A correlation in the three-state Potts ferromagnet on the martini lattice with two types of bond

The infinite martini lattice has sites A, B, C and D in each cell (x,y). With a bare letter meaning cell 0, the bonds of type 1 are the translates of A–B, A–C and B–C; those of type 2 are the translates of A–D(0,−1), B–D(−1,0) and C–D. Each site has one of the colours a, b, c, and δᵢⱼ is 1 for equal colours and 0 otherwise. The Boltzmann weight has a factor (5/3)^δᵢⱼ for each bond of type 1 and 5^δᵢⱼ for each bond of type 2. Bound ⟨δᵢⱼ⟩ on sites A and D(0,−1), averaged over the lattice's symmetries, in any periodic Gibbs state.

Bounds are rounded outwards (lower ones down, upper ones up), and the gaps between them come from the printed numbers.

Averaging over lattice symmetries and permuting the colours keeps a state Gibbs. In a Gibbs state any finite set of free sites has Boltzmann probabilities given its boundary (the Dobrushin–Lanford–Ruelle equations), but the boundary's distribution is unknown. So any quantity's average lies between its least and greatest conditional mean, and terms that average to zero by symmetry may be added to it first. The tables give these conditional means, with one boundary state for each distinct row of means, and in each ⟨X⟩ is the wanted average.

Let site 0 = A be free, with the boundary 1 = B, 2 = C, 3 = D(0,−1). Take X = δ₀₃, Y = (δ₀₁ + δ₀₂)/2 and V = δ₁₂. By symmetry ⟨Y⟩ = ⟨V⟩.
boundary | odds a:b:c | X | Y | V | X − (1/23)(Y − V) | X + (1/5)(Y − V)
aaa | 125:9:9 | 125/143 | 125/143 | 1 | 0.880 | 607/715
aab | 25:45:9 | 45/79 | 25/79 | 1 | 0.599 | 0.433
aba | 25:5:3 | 25/33 | 5/11 | 0 | 0.738 | 0.848
abc | 1:1:3 | 3/5 | 1/5 | 0 | 68/115 | 0.640
X − (1/23)(Y − V) is least at abc, so ⟨X⟩ ≥ 68/115. X + (1/5)(Y − V) is greatest at aaa, so ⟨X⟩ ≤ 607/715.

Let sites 0 = A and 1 = B be free, with the boundary 2 = C, 3 = D(0,−1), 4 = D(−1,0). Take X = (δ₀₃ + δ₁₄)/2, Y = δ₀₁ and V = (δ₀₂ + δ₁₂)/2. By symmetry ⟨Y⟩ = ⟨V⟩.
boundary | X | Y | V | X + (1/4)(Y − V) | X + (2/7)(Y − V)
aaa | 325/379 | 0.77117 | 325/379 | 0.836 | 0.83285
aab | 0.693 | 0.358 | 0.539 | 0.648 | 0.641
abb | 297/421 | 259/421 | 79/421 | 0.812 | 0.828
abc | 1125/1817 | 25/79 | 5/23 | 1170/1817 | 0.647
X + (1/4)(Y − V) is least at abc, so ⟨X⟩ ≥ 1170/1817. X + (2/7)(Y − V) is greatest at aaa, so ⟨X⟩ ≤ 0.8329.

Let sites 0 = D(−1,0), 1 = A and 2 = B be free, with the boundary 3 = A(−1,1), 4 = C(−1,0), 5 = C, 6 = D(0,−1). Take X = δ₀₂, Y = δ₀₅, V = δ₂₆ and W = (δ₀₃ + δ₀₄ + δ₁₆)/3. By symmetry ⟨Y⟩ = ⟨V⟩ and ⟨X⟩ = ⟨W⟩.
boundary | X | Y | V | W | X − (4/29)(Y − V) − (1/19)(X − W) | X − (3/14)(Y − V) + (3/11)(X − W)
aaaa | 0.846 | 0.954 | 0.831 | 0.921 | 0.833 | 0.799
aaab | 0.7835 | 0.9409 | 0.1388 | 0.8269 | 0.675 | 0.600
aaba | 0.7065 | 0.0439 | 0.6624 | 0.8488 | 0.799 | 0.8002
aabb | 0.6106 | 0.0603 | 0.3208 | 0.8673 | 0.660 | 0.596
aabc | 0.6314 | 0.0499 | 0.1840 | 0.8125 | 0.6594 | 0.611
abaa | 0.7476 | 0.5818 | 0.6187 | 0.5867 | 0.744 | 0.799
abab | 0.742 | 0.503 | 0.371 | 0.523 | 0.712 | 0.773
abac | 0.7174 | 0.5273 | 0.1882 | 0.5083 | 0.660 | 0.702
abca | 0.680 | 0.113 | 0.416 | 0.515 | 0.713 | 0.790
abcc | 0.6323 | 0.1431 | 325/883 | 0.5525 | 0.6591 | 0.702
X − (4/29)(Y − V) − (1/19)(X − W) is least at abcc, so ⟨X⟩ ≥ 0.6591. X − (3/14)(Y − V) + (3/11)(X − W) is greatest at aaba, so ⟨X⟩ ≤ 0.8002.

Using every such identity gives a linear program for the boundary states' probabilities. Each row below adds one set of free sites, which replaces any that it contains. Gaps are relative to |⟨δᵢⱼ⟩ − 1/3|, the distance from random states, which is 0.387 at the last row's midpoint.
region added | unknowns | ⟨δᵢⱼ⟩ ≥ | ⟨δᵢⱼ⟩ ≤ | gap | time
each single site | 7 | 0.593 | 0.849 | 66% | <0.01 s
A, B | 7 | 0.645 | 0.832 | 48% | <0.01 s
D(0,−1), A | 14 | 0.645 | 0.832 | 48% | <0.01 s
A, B, C | 13 | 0.645 | 0.832 | 48% | <0.01 s
D(−1,0), A, B | 17 | 0.665 | 0.795 | 34% | 0.02 s
D(−1,0), A, B, C | 10 | 0.671 | 0.795 | 32% | <0.01 s
D(0,−1), A(1,−1), B(1,−1), A, B | 35 | 0.692 | 0.758 | 17% | 0.06 s
D(0,−1), A(1,−1), B(1,−1), A, B, C | 41 | 0.702 | 0.739 | 9.6% | 0.2 s
D(0,−1), A(1,−1), B(1,−1), C(1,−1), A, B, C | 25 | 0.702 | 0.739 | 9.6% | 0.3 s

In row 7, the range is [0.647, 0.825] from one region and its own symmetries alone, the same with identities between single sites and [0.692, 0.758] with those between pairs. With the weight (5/3)^(δᵢⱼ) changed to w^(δᵢⱼ), row 7 gives [0.711, 0.719] at w = 6/5, [0.707, 0.726] at w = 4/3, [0.642, 0.848] at w = 5/2 and [0.586, 0.913] at w = 4.